Diamagnetism and the Landau bound combined

(a) A particle in the plane has H = Π² + V, where Π = p − A and ħ = 2m = 1. The field curl A is B = 3r/4 + 2, and V = r² + r. Enclose its lowest energy E₀ over all angular momenta.
(b) As in (a), with V = 3r² + r.
(c) As in (a), with V = 4r² + r.

Bounds are rounded outwards (lower ones down, upper ones up). Gaps and percentages come from the rounded numbers as printed.

(a) As [Π₁, Π₂] = iB, Π² − B is a square. By the diamagnetic inequality also Π² ≥ div W − W² for any radial field W, with div W = W′ + W/r. Mixing them in shares θ and 1 − θ gives H ≥ U = V + θB + (1 − θ)(div W − W²).

θ = 1 has U = r² + 7r/4 + 2, and so E₀ ≥ 2.

θ = 0 with W = r + 1/4 has
  U = r² + r + (−r² − r/2 + 31/16 + 1/(4r)) = r/2 + 31/16 + 1/(4r)
  r(U − 21/8) = r²/2 − 11r/16 + 1/4 = (1/2)(r − 11/16)² + 7/512 ≥ 0
so E₀ ≥ 21/8 = 2.625.

θ = 2/3 with W = 5r/3 + 2/3 has
  U = r² + r + (2/3)(3r/4 + 2) + (1/3)(−25r²/9 − 20r/9 + 26/9 + 2/(3r)) = 2r²/27 + 41r/54 + 62/27 + 2/(9r)
  r(U − 28/9) = 2r³/27 + 41r²/54 − 22r/27 + 2/9 = (r − 1/2)²(2r/27 + 5/6) + 1/72 ≥ 0
so E₀ ≥ 28/9 > 3.1111.

Upper bound. Take A azimuthal, of size r²/4 + r. Radial states see the potential r⁴/16 + r³/2 + 2r² + r. The state ψ = e^(−a²r²/2) has ⟨rⁿ⁺²⟩/⟨rⁿ⟩ = (n + 2)/(2a²) and ⟨r⟩ = √π/(2a), and kinetic energy a². So ⟨H⟩ = a² + 1/(8a⁴) + 3√π/(8a³) + 2/a² + √π/(2a), which has a minimum near a = 1.36, and a = 4/3 gives E₀ ≤ 16/9 + 81/2048 + 81√π/512 + 9/8 + 3√π/8 < 3.8875.

So 3.1111 ≤ E₀ ≤ 3.8875, a gap of 29% of ⟨Π²⟩ (2.70). Numerically (uncertified) E₀ ≈ 3.88300. On the same scale the lower bounds 2.0000, 2.6250 and 3.1111 miss it by 70%, 47% and 29%, and the upper by 0.17%.

(b) θ = 1 has U = 3r² + 7r/4 + 2, and so E₀ ≥ 2.

θ = 0 with W = 5r/3 + 1/6 has
  U = 3r² + r + (−25r²/9 − 5r/9 + 119/36 + 1/(6r)) = 2r²/9 + 4r/9 + 119/36 + 1/(6r)
  r(U − 47/12) = 2r³/9 + 4r²/9 − 11r/18 + 1/6 = (r − 1/2)²(2r/9 + 2/3) ≥ 0
so E₀ ≥ 47/12 > 3.9166.

θ = 1/3 with W = 21r/10 + 1/5 has
  U = 3r² + r + (1/3)(3r/4 + 2) + (2/3)(−441r²/100 − 21r/25 + 104/25 + 1/(5r)) = 3r²/50 + 69r/100 + 86/25 + 2/(15r)
  r(U − 101/25) = 3r³/50 + 69r²/100 − 3r/5 + 2/15 = (27/40)(r − 4/9)² + 3r³/50 + 3r²/200 ≥ 0
so E₀ ≥ 101/25 = 4.04.

Upper bound. Take A azimuthal, of size r²/4 + r. Radial states see the potential r⁴/16 + r³/2 + 4r² + r. The state ψ = e^(−a²r²/2) has ⟨rⁿ⁺²⟩/⟨rⁿ⟩ = (n + 2)/(2a²) and ⟨r⟩ = √π/(2a), and kinetic energy a². So ⟨H⟩ = a² + 1/(8a⁴) + 3√π/(8a³) + 4/a² + √π/(2a), which has a minimum near a = 1.53, and a = 3/2 gives E₀ ≤ 9/4 + 2/81 + √π/9 + 16/9 + √π/3 = 1313/324 + 4√π/9 < 4.8403.

So 4.0400 ≤ E₀ ≤ 4.8403, a gap of 27% of ⟨Π²⟩ (2.97). Numerically (uncertified) E₀ ≈ 4.83717. On the same scale the lower bounds 2.0000, 3.9166 and 4.0400 miss it by 96%, 31% and 27%, and the upper by 0.11%.

(c) θ = 1 has U = 4r² + 7r/4 + 2, and so E₀ ≥ 2.

θ = 0 with W = 2r + 1/6 has
  U = 4r² + r + (−4r² − 2r/3 + 143/36 + 1/(6r)) = r/3 + 143/36 + 1/(6r)
  r(U − 53/12) = r²/3 − 4r/9 + 1/6 = (1/3)(r − 2/3)² + 1/54 ≥ 0
so E₀ ≥ 53/12 > 4.41.

θ = 1/4 with W = 9r/4 + 1/8 has
  U = 4r² + r + (1/4)(3r/4 + 2) + (3/4)(−81r²/16 − 9r/16 + 287/64 + 1/(8r)) = 13r²/64 + 49r/64 + 989/256 + 3/(32r)
  r(U − 221/50) = 13r³/64 + 49r²/64 − 3563r/6400 + 3/32 = (r − 3/10)²(13r/64 + 35/72) + (289/720)(r − 6/17)² ≥ 0
so E₀ ≥ 221/50 = 4.42.

Upper bound. Take A azimuthal, of size r²/4 + r. Radial states see the potential r⁴/16 + r³/2 + 5r² + r. The state ψ = e^(−a²r²/2) has ⟨rⁿ⁺²⟩/⟨rⁿ⟩ = (n + 2)/(2a²) and ⟨r⟩ = √π/(2a), and kinetic energy a². So ⟨H⟩ = a² + 1/(8a⁴) + 3√π/(8a³) + 5/a² + √π/(2a), which has a minimum near a = 1.59, and a = 5/3 gives E₀ ≤ 25/9 + 81/5000 + 81√π/1000 + 9/5 + 3√π/10 < 5.27.

So 4.42 ≤ E₀ ≤ 5.27, a gap of 27% of ⟨Π²⟩ (3.11). Numerically (uncertified) E₀ ≈ 5.248. On the same scale the lower bounds 2.00, 4.41 and 4.42 miss it by 104%, 27% and 27%, and the upper by 0.71%.